A local average in the spin-1 Ising ferromagnet in a field on the Lieb lattice

The infinite Lieb lattice has sites A, B and C in each cell (x,y). The bonds are A–B, A–B(−1,0), A–C, A–C(0,−1) and their translates, where a bare letter means cell 0. Each site has a spin σ = +1, 0 or −1. The Boltzmann weight has a factor (3/2)^(σᵢσⱼ) for each bond and (4/3)^σᵢ for each site. Bound ⟨σᵢ⟩ on site B, averaged over the lattice's symmetries, in any periodic Gibbs state.

Bounds are rounded outwards (lower ones down, upper ones up), and the gaps between them come from the printed numbers.

Averaging over lattice symmetries keeps a state Gibbs. In a Gibbs state any finite set of free sites has Boltzmann probabilities given its boundary (the Dobrushin–Lanford–Ruelle equations), but the boundary's distribution is unknown. So any quantity's average lies between its least and greatest conditional mean, and terms that average to zero by symmetry may be added to it first. The tables give these conditional means, with one boundary state for each distinct row of means, and in each ⟨X⟩ is the wanted average.

Let site 0 = B be free, with the boundary 1 = A, 2 = A(1,0). Take X = σ₀.
boundary | odds +:0:− | X
++ | 9:3:1 | 8/13
+0 | 4:2:1 | 3/7
+− | 16:12:9 | 7/37
0− | 64:72:81 | −17/217
−− | 256:432:729 | −473/1417
X is least at −−, so ⟨X⟩ ≥ −473/1417. X is greatest at ++, so ⟨X⟩ ≤ 8/13.

Let sites 0 = B(−1,0) and 1 = A be free, with the boundary 2 = A(−1,0), 3 = B, 4 = C, 5 = C(0,−1). Take X = σ₀, Y = (σ₃ + σ₄ + σ₅)/3, V = σ₁ and W = σ₂. By symmetry ⟨X⟩ = ⟨Y⟩ and ⟨V⟩ = ⟨W⟩.
boundary | X | Y | V | W | X + (13/29)(X − Y) + (17/42)(V − W) | X + (12/35)(X − Y) + (9/29)(V − W)
++++ | 0.57545 | 1 | 0.79437 | 1 | 0.3019 | 0.366
+++0 | 349/631 | 2/3 | 431/631 | 1 | 0.374 | 0.416
+++− | 171/329 | 1/3 | 171/329 | 1 | 0.409 | 0.43463
++0− | 0.474 | 0 | 0.299 | 1 | 0.403 | 0.419
++−− | 0.4183 | −1/3 | 0.0354 | 1 | 0.365 | 0.377
+0−− | 0.361 | −2/3 | −0.234 | 1 | 0.322 | 0.330
+−−− | 0.3096 | −1 | −0.4681 | 1 | 0.302 | 0.303
0+++ | 0.373 | 1 | 0.773 | 0 | 0.405 | 0.398
0++0 | 47/137 | 2/3 | 0.6509 | 0 | 0.461 | 0.434
0++− | 0.299 | 1/3 | 0.474 | 0 | 0.475 | 0.434
0+0− | 231/961 | 0 | 231/961 | 0 | 0.445 | 0.397
0+−− | 0.1723 | −1/3 | −0.0292 | 0 | 0.387 | 0.337
00−− | 0.105 | −2/3 | −0.294 | 0 | 0.332 | 0.278
0−−− | 0.0478 | −1 | −0.5164 | 0 | 0.308 | 0.247
−+++ | 0.122 | 1 | 0.746 | −1 | 0.435 | 0.363
−++0 | 0.086 | 2/3 | 0.611 | −1 | 0.478 | 0.387
−++− | 0.0354 | 1/3 | 0.4183 | −1 | 0.476 | 0.373
−+0− | −0.029 | 0 | 0.172 | −1 | 0.432 | 0.325
−+−− | −0.1005 | −1/3 | −0.1005 | −1 | 0.368 | 0.258
−0−− | −0.168 | −2/3 | −0.357 | −1 | 0.316 | 0.203
−−−− | −0.222 | −1 | −0.565 | −1 | 0.303 | 0.180
X + (13/29)(X − Y) + (17/42)(V − W) is least at ++++, so ⟨X⟩ ≥ 0.3019. X + (12/35)(X − Y) + (9/29)(V − W) is greatest at +++−, so ⟨X⟩ ≤ 0.4347.

Let sites 0 = B(−1,0), 1 = A and 2 = B be free, with the boundary 3 = A(−1,0), 4 = C, 5 = C(0,−1), 6 = A(1,0). Take X = (σ₀ + σ₂)/2, Y = σ₁, V = (σ₃ + σ₆)/2 and W = (σ₄ + σ₅)/2. By symmetry ⟨Y⟩ = ⟨V⟩ and ⟨X⟩ = ⟨W⟩.
boundary | X | Y | V | W | X + (12/29)(Y − V) + (8/27)(X − W) | X + (3/10)(Y − V) + (2/9)(X − W)
++++ | 0.56467 | 0.74094 | 1 | 1 | 0.328 | 0.390
+++0 | 0.459 | 0.714 | 1/2 | 1 | 0.387 | 0.403
+++− | 0.3283 | 0.6798 | 0 | 1 | 0.411 | 0.383
++0+ | 0.5363 | 0.6012 | 1 | 1/2 | 0.382 | 0.425
++00 | 0.4244 | 0.5612 | 1/2 | 1/2 | 0.427 | 0.426
++0− | 0.289 | 0.512 | 0 | 1/2 | 0.438 | 0.396
++−+ | 0.49545 | 0.40315 | 1 | 0 | 0.395 | 0.4265
++−0 | 0.376 | 0.349 | 1/2 | 0 | 0.425 | 0.414
++−− | 0.235 | 0.285 | 0 | 0 | 0.423 | 0.373
+0−+ | 0.443 | 0.151 | 1 | −1/2 | 0.371 | 0.398
+0−0 | 0.3153 | 0.0872 | 1/2 | −1/2 | 0.386 | 0.373
+0−− | 0.1717 | 0.0148 | 0 | −1/2 | 0.377 | 0.325
+−−+ | 0.384 | −0.125 | 1 | −1 | 0.329 | 0.354
+−−0 | 0.2508 | −0.1888 | 1/2 | −1 | 0.336 | 0.322
+−−− | 0.1069 | −0.2575 | 0 | −1 | 0.328 | 0.276
0++0 | 0.351 | 0.684 | 0 | 1 | 0.442 | 0.412
0++− | 0.2188 | 0.6467 | −1/2 | 1 | 0.462 | 0.389
0+00 | 0.310 | 0.518 | 0 | 1/2 | 0.468 | 0.423
0+0− | 0.172 | 0.465 | −1/2 | 1/2 | 0.474 | 0.389
0+−0 | 0.253 | 0.292 | 0 | 0 | 0.449 | 0.397
0+−− | 0.1104 | 0.2243 | −1/2 | 0 | 0.443 | 0.352
00−0 | 0.185 | 0.022 | 0 | −1/2 | 0.397 | 0.344
00−− | 0.0395 | −0.0510 | −1/2 | −1/2 | 0.385 | 0.294
0−−0 | 0.1156 | −0.2514 | 0 | −1 | 0.342 | 0.288
0−−− | −0.029 | −0.318 | −1/2 | −1 | 0.334 | 0.241
−++− | 0.085 | 0.605 | −1 | 1 | 0.478 | 0.363
−+0− | 0.0326 | 0.4073 | −1 | 1/2 | 0.476 | 0.351
−+−− | −0.0338 | 0.1544 | −1 | 0 | 0.434 | 0.305
−0−− | −0.1064 | −0.1233 | −1 | −1/2 | 0.373 | 0.244
−−−− | −0.1736 | −0.3809 | −1 | −1 | 0.3274 | 0.196
X + (12/29)(Y − V) + (8/27)(X − W) is least at −−−−, so ⟨X⟩ ≥ 0.3274. X + (3/10)(Y − V) + (2/9)(X − W) is greatest at ++−+, so ⟨X⟩ ≤ 0.4265.

Using every such identity gives a linear program for the boundary states' probabilities. Each row below adds one set of free sites, which replaces any that it contains. Gaps are relative to |⟨σᵢ⟩|, which is 0.397 at the last row's midpoint.
region added | unknowns | ⟨σᵢ⟩ ≥ | ⟨σᵢ⟩ ≤ | gap | time
each single site | 27 | 0.325 | 0.440 | 29% | 0.01 s
B(−1,0), A | 54 | 0.375 | 0.412 | 9.3% | 0.01 s
B(−1,0), A, B | 36 | 0.380 | 0.406 | 6.5% | 0.01 s
C(0,−1), B(−1,0), A | 81 | 0.388 | 0.402 | 3.5% | 0.04 s
C(0,−1), B(−1,0), A, B | 54 | 0.388 | 0.402 | 3.5% | 0.03 s
C(0,−1), B(−1,0), A, B, C | 21 | 0.388 | 0.401 | 3.3% | 0.02 s
C(0,−1), B(−1,0), A, B, C, A(0,1) | 405 | 0.3956 | 0.3987 | 0.78% | 4 s

In row 6, the range is [−0.044, 0.533] from one region and its own symmetries alone, [0.388, 0.401] with identities between single sites and the same with those between pairs. With the weight (3/2)^(σᵢσⱼ) changed to w^(σᵢσⱼ), row 6 gives [0.231, 0.232] at w = 8/7, [0.271, 0.273] at w = 5/4, [0.622, 0.688] at w = 2 and [0.826, 0.900] at w = 3.